Electrons at fillings 1/7, 3/10 and 1/2 of graphene's N = 2 Landau level, with Rytova–Keldysh screening

Spin-polarized electrons on the infinite plane are confined to graphene's N = 2 Landau level, with ν particles per flux quantum. Lengths are in magnetic lengths ℓ, and energies in e²/ℓ. The sheet is polarizable, with screening length 0.4. The pair potential is v(r) = ∫₀^∞ exp(−z) dz/√(r² + 0.16z²), with transform v̂(k) = 2π/(k(1 + 0.4k)). The level's form factor is F = 1 − (3/4)x + (1/16)x², with x = k². We bound ε, the least interaction energy per particle less the uniform mean field, in this projected model.

Bounds are rounded outwards: lower ones and their terms down, and upper ones (the trial states' energies) up. Gaps and percentages come from the printed numbers.

The guiding centres Rⱼ have a structure factor s = ⟨|Σⱼ exp(ik·Rⱼ)|²⟩/N ≥ 0, averaged over angles and without the mean density's peak. Write x = k² and [f] = ∫s f exp(−x/2) dx. A particle has on average aₘ = 2ν − 2(−1)ᵐ + [Lₘ] ≥ 0 partners of relative angular momentum m, with Laguerre's Lₘ(x). The statistics make aₘ = 0 for even m. With U = (1 − (3/4)x + (1/16)x²)² v̂/(4π), ε = ε₀ + [U]/2, where ε₀ = −½∫U exp(−x/2) dx = −0.29042, rounded down. Since s ≥ 0, any W ≤ U has [W] ≤ [U]. A certificate is a W whose moment the constraints bound from below. Interval arithmetic proves each inequality for all x > 0.

Those are the pair constraints. For three-fermion operators O, ⟨O†O + OO†⟩ ≥ 0 gives matrix conditions on the same unknowns. T2 is for a pair with odd m and a hole with angular momentum j about it, up to some m + j. Its diagonal is aₘ/4 + [ψ] ≥ 1, where ψ = 2(i!/(i + l)!) xˡ Lᵢ⁽ˡ⁾(x)² exp(−x/2), i = min(m, j) and l = |m − j|. T1 is for three particles, up to some total angular momentum, and starts with 3a₁ + a₃ ≥ 16 − 16/(3ν).

ν = 1/7.
W = 0.13652L₀ + 0.06919L₁ + 0.07275L₂ + 0.05592L₃ + 0.03301L₄ + 0.01468L₅ + 0.00577L₆ + 0.00191L₇ = 0.38975 − 0.63588x + 0.71203x²/2 − 0.51701x³/6 + 0.25981x⁴/24 − 0.08941x⁵/120 + 0.01914x⁶/720 − 0.00191x⁷/5040 ≤ U

x | 0.5 | 1.1 | 2 | 4.2 | 7 | 9.8 | 15
U | 0.2262 | 0.0211 | 0.0141 | 0.1471 | 0.1295 | 0.0086 | 0.7361
W | 0.1507 | 0.0211 | 0.0037 | 0.1471 | 0.1122 | 0.0081 | 0.4264

So [W] = 0.2127 − 0.7795ν + 0.06919a₁ + 0.05592a₃ + 0.01468a₅ + 0.00191a₇, and ε ≥ −0.29042 + 0.05067 = −0.23975.

ν = 3/10.
W = 0.0375L₀ + 0.0237L₂ + 0.0223L₃ + 0.0116L₄ + 0.0024L₅ = 0.0975 − 0.1727x + 0.1842x²/2 − 0.0927x³/6 + 0.0236x⁴/24 − 0.0024x⁵/120 ≤ U

x | 0.5 | 1 | 1.7 | 4 | 6.6 | 10 | 15.3
U | 0.2262 | 0.0349 | 0.0022 | 0.1389 | 0.1446 | 0.0044 | 0.8607
W | 0.0323 | 0.0024 | 0.0021 | 0.1228 | 0.1431 | −0.0362 | 0.7961

So [W] = 0.0962 − 0.195ν + 0.0223a₃ + 0.0024a₅, and ε ≥ −0.29042 + 0.01885 = −0.27157.

ν = 1/2. Use T2 for m = 1 and j = 1, with ψ = 2(1 − x)² exp(−x/2). The optimum with pair constraints alone violates it, with a₁/4 + [ψ] = 0.857.
W = 0.0524L₀ + 0.064325L₁ + 0.0331L₂ + 0.0144L₃ + 0.0054L₄ − 0.0004L₆ + 0.0845ψ = 0.169225 − 0.192925x + 0.1027x²/2 − 0.028x³/6 − 0.0006x⁴/24 + 0.0024x⁵/120 − 0.0004x⁶/720 + 0.0845ψ ≤ U

x | 0.5 | 1 | 1.7 | 4 | 7.6 | 10 | 15
U | 0.2262 | 0.0349 | 0.0022 | 0.1389 | 0.1025 | 0.0044 | 0.7361
W | 0.1179 | 0.0230 | 0.0022 | 0.1381 | 0.1017 | −0.0050 | 0.6912

So [W] ≥ 0.01562 + 0.0845(a₁/4 + [ψ] − 1) + 0.0144(3a₁ + a₃ − 16/3), and ε ≥ −0.29042 + 0.00781 = −0.28261.

Upper bounds come from Hartree–Fock states. Uniform occupation gives νε₀, and each density wave adds its direct energy less its exchange. Each crystal starts as named and is iterated towards self-consistency, which changes its pattern where marked.

State | ν = 1/7 | ν = 3/10 | ν = 1/2
uniform occupation | −0.0414 | −0.0871 | −0.1452
stripes | −0.1905 (period 6.2) | −0.2292 (period 5.6) | −0.2527 (period 5.6)
triangular Wigner crystal | −0.2259 | −0.2362 | −0.2394
triangular crystal of 2-particle bubbles | −0.1673 | −0.2429 | −0.2522
triangular crystal of 3-particle bubbles | −0.2176 (relaxed to another pattern) | −0.2147 | −0.2532
triangular crystal of 4-particle bubbles | – | −0.1771 | −0.2467

Optimized lower bounds follow, first from the pair constraints up to a given m, and last with one group of them left out.

Constraints | ν = 1/7 | ν = 3/10 | ν = 1/2 | Time
s ≥ 0 alone | −0.2905 | −0.2905 | −0.2905 | –
m ≤ 1 | −0.2905 | −0.2905 | −0.2905 | 0.04 s
m ≤ 3 | −0.2764 | −0.2840 | −0.2899 | 0.07 s
m ≤ 5 | −0.2476 | −0.2712 | −0.2880 | 0.1 s
m ≤ 7 | −0.2398 | −0.2712 | −0.2867 | 0.1 s
m ≤ 11 | −0.2370 | −0.2710 | −0.2867 | 0.1 s
m ≤ 15 | −0.2370 | −0.2708 | −0.2866 | 0.1 s
m ≤ 19 | −0.2369 | −0.2707 | −0.2865 | 0.2 s
pairs and T1 to 15 | −0.2369 | −0.2707 | −0.2775 | 0.3 s
pairs and T2 to 4 | −0.2369 | −0.2707 | −0.2827 | 0.2 s
pairs and T2 to 10 | −0.2369 | −0.2680 | −0.2762 | 0.4 s
pairs and T1 to 15 and T2 to 16 | −0.2367 | −0.2643 | −0.2740 | 1.2 s
m ≤ 19 without the statistics' zeros | −0.2370 | −0.2710 | −0.2874 | –
m ≤ 19 without aₘ ≥ 0 | −0.2895 | −0.2897 | −0.2899 | –

With gaps relative to the best trial state's gain over uniform occupation:
At ν = 1/7, −0.2367 ≤ ε ≤ −0.2259 (5.9%); T1 and T2 close 1.8% of the gap that pairs leave.
At ν = 3/10, −0.2643 ≤ ε ≤ −0.2429 (14%); T1 and T2 close 23% of the gap that pairs leave.
At ν = 1/2, −0.2740 ≤ ε ≤ −0.2532 (19%); T1 and T2 close 38% of the gap that pairs leave.

The first amplitudes at the relaxations' optima are uncertified, and 0 means under 0.0005.

m | 1 | 3 | 5 | 7
pseudopotential Vₘ | 0.378 | 0.316 | 0.238 | 0.197
ν = 1/7: aₘ with pair constraints | 0 | 0 | 0 | 0
with T1 and T2 | 0 | 0 | 0 | 0
in the best trial state | 0 | 0.01 | 0.10 | 0.39
ν = 3/10: aₘ with pair constraints | 0.55 | 0 | 0 | 5.56
with T1 and T2 | 0.66 | 0 | 1.20 | 1.50
in the best trial state | 1.02 | 0.20 | 0.74 | 1.33
ν = 1/2: aₘ with pair constraints | 1.86 | 0 | 2.82 | 3.88
with T1 and T2 | 1.65 | 0.77 | 2.90 | 1.92
in the best trial state | 1.71 | 1.52 | 1.71 | 2.18